The equation of state of the Hubbard model on the trimerized chain

Spin-½ electrons move on an infinite one-dimensional lattice with sites A, B and C in each cell. Each cell's bonds, with the far end's cell offset in brackets, are of two types:
  α (in trimers): A–B, B–C, with t = 1
  β (between trimers): C–A(1), with t = 0.8
Each site has two bonds.

  H = −Σ_bonds t T_ij + Σ_sites U d_i,

with T_ij = Σ_σ (c†_iσ c_jσ + h.c.), n_i = n_i↑ + n_i↓ and d_i = n_i↑ n_i↓. Here U = 12. Let e(n) be the ground-state energy per site at n electrons per site. What do bounds on it prove about the chemical potential, the charge gap at n = 1 and phase separation?

Bounds are rounded outwards (lower ones down, upper ones up), the lines' intercepts down and trial values Φ up. Percentages come from the printed numbers.

Lower bounds come from Anderson's argument. In a symmetry-averaged state equivalent terms have equal means, so one cell of H − μ Σ n_i has the same mean as any cluster operator h with the same total coefficient for each type of term. That mean is at least the lowest level of h over all particle numbers. The equivalent sites are A ~ C. The coefficients are optimized on the sites B0 C0 A1 B1, and then on B0 C0 A1 B1 C1 A2 B2, there with T_ij and S_i·S_j allowed on further pairs (S_i the spin at i), in 1 s a point. Sites are named by position, so B1 is site B of cell 1. Upper bounds are from matrix-product states of bond dimension up to 56. The gap between the two is given relative to the energy that the upper bound gains over uncorrelated sites, filled at random so as to minimize just the on-site terms.

At n = 1, with sites numbered from 1 as listed, the coefficients on four sites, at μ = 6, round to
  h = −2(T_12 + T_34)/2 − 0.8 T_23 + 24(d_2 + d_3)/2 + 12(d_1 + d_4)/2 − 12(n_2 + n_3)/2 − 6(n_1 + n_4)/2.
With 0, 1, 2, … electrons the lowest levels are about 0.00, −7.05, −12.84, −15.94, −18.915, −15.94, −12.84, −7.05, 0.00. The proved minimum gives e ≥ [−18.9153 + 6 × 3]/3 = −0.3051.

The table's other lower bounds, including all those on 7 sites, come from separate certificates that are not shown. Unless stated otherwise, what follows uses the better lower bound in each row. Each certificate holds at every density, as a line of slope μ below e(n).
n | lower bound, 4 sites | lower bound, 7 sites | upper bound | uncorrelated sites | gap | the better bound's line
1/6 | −0.3117 | −0.3061 | −0.2987 | 0 | 2.5% | −0.034 − 1.633n
1/3 | −0.5687 | −0.5443 | −0.5309 | 0 | 2.5% | −0.1833 − 1.083n
1/2 | −0.7562 | −0.6620 | −0.6416 | 0 | 3.2% | −0.5015 − 0.321n
2/3 | −0.6851 | −0.6414 | −0.6222 | 0 | 3.1% | −1.0034 + 0.543n
5/6 | −0.5332 | −0.4811 | −0.4566 | 0 | 5.4% | −1.527 + 1.255n
1 | −0.3051 | −0.2042 | −0.1998 | 0 | 2.2% | −6.2042 + 6n
7/6 | 1.4668 | 1.5189 | 1.5434 | 2.0000 | 5.4% | −11.0158 + 10.744n
Exactly, e(0) = 0 and e(2) = 12.

Since e is convex, its slopes on either side of n lie between those of any chords to a lower and a higher density. The best chords give:
  n = 1/6: μ ≥ (−0.3061 − 0)/(1/6) ≥ −1.84 and μ ≤ (−0.5309 + 0.3061)/(1/6) ≤ −1.34
  n = 1/3: μ ≥ (−0.5443 + 0.2987)/(1/6) ≥ −1.48 and μ ≤ (−0.6416 + 0.5443)/(1/6) ≤ −0.58
  n = 1/2: μ ≥ (−0.6620 + 0.5309)/(1/6) ≥ −0.79 and μ ≤ (−0.6222 + 0.6620)/(1/6) ≤ 0.24
  n = 2/3: μ ≥ (−0.6414 + 0.6416)/(1/6) ≥ 0.00 and μ ≤ (−0.4566 + 0.6414)/(1/6) ≤ 1.11
  n = 5/6: μ ≥ (−0.4811 + 0.6222)/(1/6) ≥ 0.84 and μ ≤ (−0.1998 + 0.4811)/(1/6) ≤ 1.69
  n = 1: μ ≥ (−0.2042 + 0.4566)/(1/6) ≥ 1.51 and μ ≤ (1.5434 + 0.2042)/(1/6) ≤ 10.49
  n = 7/6: μ ≥ (1.5189 + 0.1998)/(1/6) ≥ 10.31 and μ ≤ (12 − 1.5189)/(5/6) ≤ 12.58
The charge gap at n = 1, the jump of the slope, is at most 10.49 − 1.51 = 8.98. Chords cannot show that it is positive.

If two densities coexist, e is linear between them. That rules out these pairs, and any that enclose them:
  0 and 1/3: mixed with weights 1/2 and 1/2, they have energy at least −0.2722, but e(1/6) ≤ −0.2987;
  1/6 and 1/2: mixed with weights 1/2 and 1/2, they have energy at least −0.4841, but e(1/3) ≤ −0.5309;
  1/3 and 2/3: mixed with weights 1/2 and 1/2, they have energy at least −0.5929, but e(1/2) ≤ −0.6416;
  1/2 and 5/6: mixed with weights 1/2 and 1/2, they have energy at least −0.5716, but e(2/3) ≤ −0.6222;
  2/3 and 1: mixed with weights 1/2 and 1/2, they have energy at least −0.4228, but e(5/6) ≤ −0.4566;
  5/6 and 7/6: mixed with weights 1/2 and 1/2, they have energy at least 0.5189, but e(1) ≤ −0.1998;
  1 and 2: mixed with weights 5/6 and 1/6, they have energy at least 1.8298, but e(7/6) ≤ 1.5434.

At a given μ the density minimizes e − μn. A line a + sn and a trial value Φ of e − μn then require a + (s − μ)n ≤ Φ.
  At μ = 1 the state with n = 5/6 reaches −1.2899, so n ≥ (−1.2899 + 1.0034)/(0.543 − 1) ≥ 0.62 and n ≤ (−1.2899 + 1.5270)/(1.255 − 1) ≤ 0.93.
  At μ = 3.5 the state with n = 1 reaches −3.6998, so n ≥ (−3.6998 + 1.5270)/(1.255 − 3.5) ≥ 0.96 and n ≤ (−3.6998 + 6.2042)/(6 − 3.5) ≤ 1.01.
  At μ = 6 the state with n = 1 reaches −6.1998, so n ≥ (−6.1998 + 1.5270)/(1.255 − 6) ≥ 0.98 and n ≤ (−6.1998 + 11.0158)/(10.744 − 6) ≤ 1.02.
  At μ = 8.5 the state with n = 1 reaches −8.6998, so n ≥ (−8.6998 + 6.2042)/(6 − 8.5) ≥ 0.99 and n ≤ (−8.6998 + 11.0158)/(10.744 − 8.5) ≤ 1.04.